Testing nine moments of three qubits

X, Y, Z are Pauli matrices. Does any state have these means?
  (a) ⟨Z₁⟩ = 0.3, ⟨X₂X₃⟩ = −0.6, ⟨X₂Z₃⟩ = −0.4, ⟨Y₂Y₃⟩ = 0.6, ⟨Z₂X₃⟩ = −0.2, ⟨Z₂Z₃⟩ = −0.2, ⟨Z₁X₂Z₃⟩ = −0.6, ⟨Z₁Y₂Y₃⟩ = 0.4, ⟨Z₁Z₂Z₃⟩ = 0.6
  (b) ⟨Z₁⟩ = 0.4, ⟨X₂X₃⟩ = −0.7, ⟨X₂Z₃⟩ = 0.5, ⟨Y₂Y₃⟩ = 0.5, ⟨Z₂X₃⟩ = 0, ⟨Z₂Z₃⟩ = 0.7, ⟨Z₁X₂Z₃⟩ = 0.1, ⟨Z₁Y₂Y₃⟩ = 0.7, ⟨Z₁Z₂Z₃⟩ = 0.5
  (c) ⟨Z₁⟩ = −0.5, ⟨X₂X₃⟩ = 0.4, ⟨X₂Z₃⟩ = 0.7, ⟨Y₂Y₃⟩ = 0.2, ⟨Z₂X₃⟩ = −0.1, ⟨Z₂Z₃⟩ = 0.1, ⟨Z₁X₂Z₃⟩ = −0.9, ⟨Z₁Y₂Y₃⟩ = 0, ⟨Z₁Z₂Z₃⟩ = −0.4
  (d) ⟨Z₁⟩ = −0.4, ⟨X₂X₃⟩ = −0.4, ⟨X₂Z₃⟩ = 0.1, ⟨Y₂Y₃⟩ = 0.8, ⟨Z₂X₃⟩ = 0.3, ⟨Z₂Z₃⟩ = 0.4, ⟨Z₁X₂Z₃⟩ = −0.6, ⟨Z₁Y₂Y₃⟩ = −0.4, ⟨Z₁Z₂Z₃⟩ = −0.8

(a) For A = x₁ + x₂·Z₁ + x₃·X₂Z₃ + x₄·Z₂Z₃ + x₅·Y₂Y₃ with real x, every state has ⟨A†A⟩ = xᵀMx ≥ 0. Here Mᵢⱼ is the real part of ⟨Oᵢ†Oⱼ⟩, for the operators O in A:
  M₁₁ = 1; M₁₂ = ⟨Z₁⟩; M₁₃ = ⟨X₂Z₃⟩; M₁₄ = ⟨Z₂Z₃⟩; M₁₅ = ⟨Y₂Y₃⟩
  M₂₂ = 1; M₂₃ = ⟨Z₁X₂Z₃⟩; M₂₄ = ⟨Z₁Z₂Z₃⟩; M₂₅ = ⟨Z₁Y₂Y₃⟩
  M₃₃ = 1; M₃₄ = 0; M₃₅ = ⟨Z₂X₃⟩
  M₄₄ = 1; M₄₅ = −⟨X₂X₃⟩
  M₅₅ = 1
With the given numbers, M = [[1, 0.3, −0.4, −0.2, 0.6], [0.3, 1, −0.6, 0.6, 0.4], [−0.4, −0.6, 1, 0, −0.2], [−0.2, 0.6, 0, 1, 0.6], [0.6, 0.4, −0.2, 0.6, 1]]. No principal 2 × 2 minor is negative. Completing squares,
  10xᵀMx = (2/5)(−2x₁ − 3x₂ + 5x₃ − x₅)² + (2/5)(−x₁ + 3x₂ + 5x₄ + 3x₅)² + (1/70)(9x₁ + 14x₂ − 4x₅)² + (2/3535)(121x₁ + 101x₅)² − (291/202)x₁².

The squared forms are independent, so a negative coefficient makes xᵀMx negative for some x, and no state has these means. For example, A = 2 − Z₁ + 2Z₂Z₃ − 2Y₂Y₃ demands 13 − 4⟨Z₁⟩ + 8⟨Z₂Z₃⟩ − 8⟨Y₂Y₃⟩ − 4⟨Z₁Z₂Z₃⟩ + 4⟨Z₁Y₂Y₃⟩ + 8⟨X₂X₃⟩ ≥ 0, but 13 − 4·0.3 + 8·(−0.2) − 8·0.6 − 4·0.6 + 4·0.4 + 8·(−0.6) = −0.2.

(b) With the given numbers, M = [[1, 0.4, 0.5, 0.7, 0.5], [0.4, 1, 0.1, 0.5, 0.7], [0.5, 0.1, 1, 0, 0], [0.7, 0.5, 0, 1, 0.7], [0.5, 0.7, 0, 0.7, 1]]. Completing squares,
  10xᵀMx = (1/10)(5x₁ + x₂ + 10x₃)² + (1/10)(7x₁ + 5x₂ + 10x₄ + 7x₅)² + (1/260)(26x₁ + x₅)² + (1/740)(74x₂ + 35x₅)² + (1655/481)x₅².

No square has a negative coefficient, which proves nothing by itself. But the means are those of 3|↑↑↑⟩ + |↑↓↑⟩ − 2|↑↓↓⟩ + |↓↑↓⟩ − |↓↓↑⟩ − 2|↓↓↓⟩ (with Z = 1 on ↑), of squared norm 20.

(c) With the given numbers, M = [[1, −0.5, 0.7, 0.1, 0.2], [−0.5, 1, −0.9, −0.4, 0], [0.7, −0.9, 1, 0, −0.1], [0.1, −0.4, 0, 1, −0.4], [0.2, 0, −0.1, −0.4, 1]]. Completing squares,
  10xᵀMx = (1/10)(−5x₁ + 10x₂ − 9x₃ − 4x₄)² + (1/10)(2x₁ − x₃ − 4x₄ + 10x₅)² + (1/180)(27x₁ + 18x₃ − 40x₄)² + (1/1220)(61x₁ + 116x₄)² − (7202/549)x₄².

No state has these means: A = 1 − 2Z₁ − 2X₂Z₃ − Z₂Z₃ − Y₂Y₃ demands 11 − 4⟨Z₁⟩ − 4⟨X₂Z₃⟩ − 2⟨Z₂Z₃⟩ − 2⟨Y₂Y₃⟩ + 8⟨Z₁X₂Z₃⟩ + 4⟨Z₁Z₂Z₃⟩ + 4⟨Z₁Y₂Y₃⟩ + 4⟨Z₂X₃⟩ − 2⟨X₂X₃⟩ ≥ 0, but 11 − 4·(−0.5) − 4·0.7 − 2·0.1 − 2·0.2 + 8·(−0.9) + 4·(−0.4) + 4·(−0.1) − 2·0.4 = −0.4.

(d) With the given numbers, M = [[1, −0.4, 0.1, 0.4, 0.8], [−0.4, 1, −0.6, −0.8, −0.4], [0.1, −0.6, 1, 0, 0.3], [0.4, −0.8, 0, 1, 0.4], [0.8, −0.4, 0.3, 0.4, 1]]. Completing squares,
  10xᵀMx = (2/5)(2x₁ − 4x₂ + 5x₄ + 2x₅)² + (2/45)(−2x₁ + 9x₂ − 15x₃ − 2x₅)² + (1/666)(74x₁ − 3x₃ + 56x₅)² + (1/4810)(71x₃ + 130x₅)² − (69/65)x₃².

No state has these means: A = 1 + 3Z₁ + 2X₂Z₃ + 2Z₂Z₃ − Y₂Y₃ demands 19 + 6⟨Z₁⟩ + 4⟨X₂Z₃⟩ + 4⟨Z₂Z₃⟩ − 2⟨Y₂Y₃⟩ + 12⟨Z₁X₂Z₃⟩ + 12⟨Z₁Z₂Z₃⟩ − 6⟨Z₁Y₂Y₃⟩ − 4⟨Z₂X₃⟩ + 4⟨X₂X₃⟩ ≥ 0, but 19 + 6·(−0.4) + 4·0.1 + 4·0.4 − 2·0.8 + 12·(−0.6) + 12·(−0.8) − 6·(−0.4) − 4·0.3 + 4·(−0.4) = −0.2.